Bounds on He₃H₂⁶⁺ (centred square, R = 1.5 bohr) carried over from other molecules

Two electrons move in the continuum around fixed nuclei: He(2), H(1), He(3) and H(2) go round a square, at a distance R from He(1) at its centre, where R = 1.5. In atomic units Ĥ = h₁ + h₂ + 1/r₁₂, with h = −∇²/2 − 2/r_He(1) − 2/r_He(2) − 1/r_H(1) − 2/r_He(3) − 1/r_H(2). Energies omit the nuclear repulsion, 2·2/1.5 + 2·4/1.5 + 4·2/2.121 + 1/3 + 4/3 ≈ 13.438. The point group is D2h, with He(1) at (0, 0, 0), He(2) at (1.50, 0, 0) and H(1) at (0, 1.50, 0) and the others placed by symmetry. How well do certified results for other charges and sizes bound the energy E of its lowest singlet and triplet, with no new integral?

Bounds are rounded outwards (lower ones down, upper ones up), with L/κ and its weighted sum rounded down and the cost of missing charge up. Percentages come from the printed numbers.

Let another molecule have the certified lower bound L, and fit on some of these centres when enlarged κ times. Scaling gives κT − ΣZ/r + 1/r₁₂ ≥ L/κ with its charges Z, where T is the kinetic energy. Averaging over equivalent placings shares those charges out. From a library of solved molecules of comparable charge and size, a linear program picks some, with weights w that use no more repulsion than Ĥ has (Σw ≤ 1), and leave a share t = 1 − Σwκ ≥ 0 of T. If charges totalling z are missing once w is rounded down, they and tT are bounded like a hydrogenic atom, which costs z²/t for singlets and 5z²/(8t) for triplets. Then E is at least Σ wL/κ less that cost. Each row names a molecule, its charges and the centres that it is put on, and κ is the first two centres' distance here over that in the molecule (rounded up if irrational).

singlets of diatomics | L | κ | Z at He(1) | Z at He(2) | Z at H(1) | L/κ | w
Li₂⁴⁺ (3, 3) on He(1), He(2) | −11.539 | 1.5/2 = 0.75 | 3 | 1.5 | 0 | −15.386 | 0.473
Li₂⁴⁺ (3, 3) on He(1), H(1) | −11.539 | 1.5/2 = 0.75 | 3 | 0 | 1.5 | −15.386 | 0.154
B₂⁸⁺ (5, 5) on He(1), He(2) | −32.327 | 1.5/1.25 = 1.2 | 5 | 2.5 | 0 | −26.940 | 0.023
B₂⁸⁺ (5, 5) on He(2), He(3) | −29.508 | 3/2 = 1.5 | 0 | 5 | 0 | −19.672 | 0.092
C₂¹⁰⁺ (6, 6) on He(2), H(1) | −43.354 | 2.12132/1.5 ≈ 1.41422 | 0 | 3 | 3 | −30.656 | 0.256
weighted sum |  | 0.99789032 | 1.996 | 1.995 | 0.999 | −19.9245 | 0.998

With z = 0.004 + 2·0.005 + 2·0.001 and t = 0.00210968, E ≥ −19.9245 − 0.1214 = −20.0459.

singlets of up to four centres | L | κ | Z at He(1) | Z at He(2) | Z at H(1) | L/κ | w
He₃⁴⁺ (2, 2, 2) on He(2), He(1), He(3) | −7.305 | 1.5/2 = 0.75 | 2 | 2 | 0 | −9.740 | 0.202
Li₃⁷⁺ (3, 3, 3) on He(2), He(1), He(3) | −15.872 | 1.5/1.5 = 1 | 3 | 3 | 0 | −15.872 | 0.269
Li₃⁷⁺ (3, 3, 3) on H(1), He(1), H(2) | −15.872 | 1.5/1.5 = 1 | 3 | 0 | 3 | −15.872 | 0.134
He₄⁶⁺ (2, 2, 2, 2) on He(2), H(1), He(3), H(2) | −9.692 | 2.12132/2 ≈ 1.06067 | 0 | 2 | 2 | −9.138 | 0.202
He₄⁶⁺ (2, 2, 2, 2) on He(1), He(2), He(3), H(1) | −12.906 | 1.5/1.25 = 1.2 | 2 | 2 | 1 | −10.755 | 0.191
weighted sum |  | 0.99795534 | 1.995 | 1.997 | 0.997 | −12.2640 | 0.998

With z = 0.005 + 2·0.003 + 2·0.003 and t = 0.00204466, E ≥ −12.2640 − 0.1414 = −12.4054.

singlets of up to five centres | L | κ | Z at He(1) | Z at He(2) | Z at H(1) | L/κ | w
Li₃⁷⁺ (3, 3, 3) on He(2), He(1), He(3) | −15.872 | 1.5/1.5 = 1 | 3 | 3 | 0 | −15.872 | 1/19
Be₃¹⁰⁺ (4, 4, 4) on He(2), He(1), He(3) | −34.876 | 1.5/0.8 = 1.875 | 4 | 4 | 0 | −18.601 | 4/19
H₅³⁺ (1, 1, 1, 1, 1) on He(1), He(2), H(1), He(3), H(2) | −3.223 | 1.5/3 = 0.5 | 1 | 1 | 1 | −6.446 | 9/19
He₅⁸⁺ (2, 2, 2, 2, 2) on He(1), He(2), H(1), He(3), H(2) | −15.761 | 1.5/1.25 = 1.2 | 2 | 2 | 2 | −13.135 | 5/19
weighted sum |  | 1 | 2 | 2 | 1 | −11.2614 | 1

No charge is missing, so E ≥ −11.2614. From above, the library's best singlet trial function for this shape, that of He₂H₃⁵⁺ (2, 2, 1, 1, 1) on He(1), He(2), H(1), He(3), H(2), with κ = 1, has T ≤ 3.458, 1/r₁₂ ≤ 0.917 and Σ1/r ≥ 3.186 at He(1), 2.064 at He(2), 1.264 at H(1)/H(2) and 1.135 at He(3), so E ≤ 3.458 + (0.917 − 2·3.186 − 2·2.064 − 2·1.264 − 2·1.135) ≤ −10.923.

triplets of diatomics | L | κ | Z at He(1) | Z at He(2) | Z at H(1) | L/κ | w
Li₂⁴⁺ (3, 3) on He(1), He(2) | −11.508 | 1.5/2 = 0.75 | 3 | 1.5 | 0 | −15.344 | 0.473
Li₂⁴⁺ (3, 3) on He(1), H(1) | −11.508 | 1.5/2 = 0.75 | 3 | 0 | 1.5 | −15.344 | 0.154
B₂⁸⁺ (5, 5) on He(1), He(2) | −32.235 | 1.5/1.25 = 1.2 | 5 | 2.5 | 0 | −26.863 | 0.023
B₂⁸⁺ (5, 5) on He(2), He(3) | −29.508 | 3/2 = 1.5 | 0 | 5 | 0 | −19.672 | 0.092
C₂¹⁰⁺ (6, 6) on He(2), H(1) | −43.352 | 2.12132/1.5 ≈ 1.41422 | 0 | 3 | 3 | −30.655 | 0.256
weighted sum |  | 0.99789032 | 1.996 | 1.995 | 0.999 | −19.8961 | 0.998

With z = 0.004 + 2·0.005 + 2·0.001 and t = 0.00210968, E ≥ −19.8961 − 0.0759 = −19.9720.

triplets of up to four centres | L | κ | Z at He(1) | Z at He(2) | Z at H(1) | L/κ | w
Li₃⁷⁺ (3, 3, 3) on He(2), He(1), He(3) | −15.531 | 1.5/1.5 = 1 | 3 | 3 | 0 | −15.531 | 0.372
Li₃⁷⁺ (3, 3, 3) on H(1), He(1), H(2) | −15.531 | 1.5/1.5 = 1 | 3 | 0 | 3 | −15.531 | 0.124
He₄⁶⁺ (2, 2, 2, 2) on He(2), H(1), He(3), H(2) | −9.382 | 2.12132/2 ≈ 1.06067 | 0 | 2 | 2 | −8.846 | 0.186
He₄⁶⁺ (2, 2, 2, 2) on He(1), He(2), He(3), H(1) | −11.869 | 1.5/1.25 = 1.2 | 2 | 2 | 1 | −9.891 | 0.254
weighted sum |  | 0.99808462 | 1.996 | 1.996 | 0.998 | −11.8611 | 0.936

With z = 0.004 + 2·0.004 + 2·0.002 and t = 0.00191538, E ≥ −11.8611 − 0.0836 = −11.9447.

triplets of up to five centres | L | κ | Z at He(1) | Z at He(2) | Z at H(1) | L/κ | w
Li₃⁷⁺ (3, 3, 3) on He(2), He(1), He(3) | −15.531 | 1.5/1.5 = 1 | 3 | 3 | 0 | −15.531 | 1/19
Be₃¹⁰⁺ (4, 4, 4) on He(2), He(1), He(3) | −32.951 | 1.5/0.8 = 1.875 | 4 | 4 | 0 | −17.574 | 4/19
H₅³⁺ (1, 1, 1, 1, 1) on He(1), He(2), H(1), He(3), H(2) | −3.057 | 1.5/3 = 0.5 | 1 | 1 | 1 | −6.114 | 9/19
He₅⁸⁺ (2, 2, 2, 2, 2) on He(1), He(2), H(1), He(3), H(2) | −14.484 | 1.5/1.25 = 1.2 | 2 | 2 | 2 | −12.070 | 5/19
weighted sum |  | 1 | 2 | 2 | 1 | −10.5897 | 1

No charge is missing, so E ≥ −10.5897. From above, the library's best triplet trial function for this shape, that of He₂H₃⁵⁺ (2, 2, 1, 1, 1) on He(1), He(2), H(1), He(3), H(2), with κ = 1, has T ≤ 4.514, 1/r₁₂ ≤ 0.615 and Σ1/r ≥ 2.744 at He(1), 2.689 at He(2), 1.158 at H(1)/H(2) and 1.086 at He(3), so E ≤ 4.514 + (0.615 − 2·2.744 − 2·2.689 − 2·1.158 − 2·1.086) ≤ −10.225.

Solving this system directly shows the losses. In brackets is each bound's distance from the direct upper bound, relative to the ionization energy (the ion's ground energy, from a separate trial function, less this level's upper bound: −6.063 + 11.079 = 5.016 for ¹Ag, −6.063 + 10.474 = 4.411 for ³B₃u):

spin | direct enclosure | direct, without electron repulsion | carried lower bounds | carried upper bound
singlet | [−11.079600, −11.079233] | −12.128 (21%) | −20.0459 (179%), −12.4054 (26%), −11.2614 (3.6%) | −10.923 (3.1%)
triplet | [−10.474786, −10.474604] | −11.064 (13%) | −19.9720 (215%), −11.9447 (33%), −10.5897 (2.6%) | −10.225 (5.7%)

The carried bounds alone put the triplet at least 0.3333 above the singlet.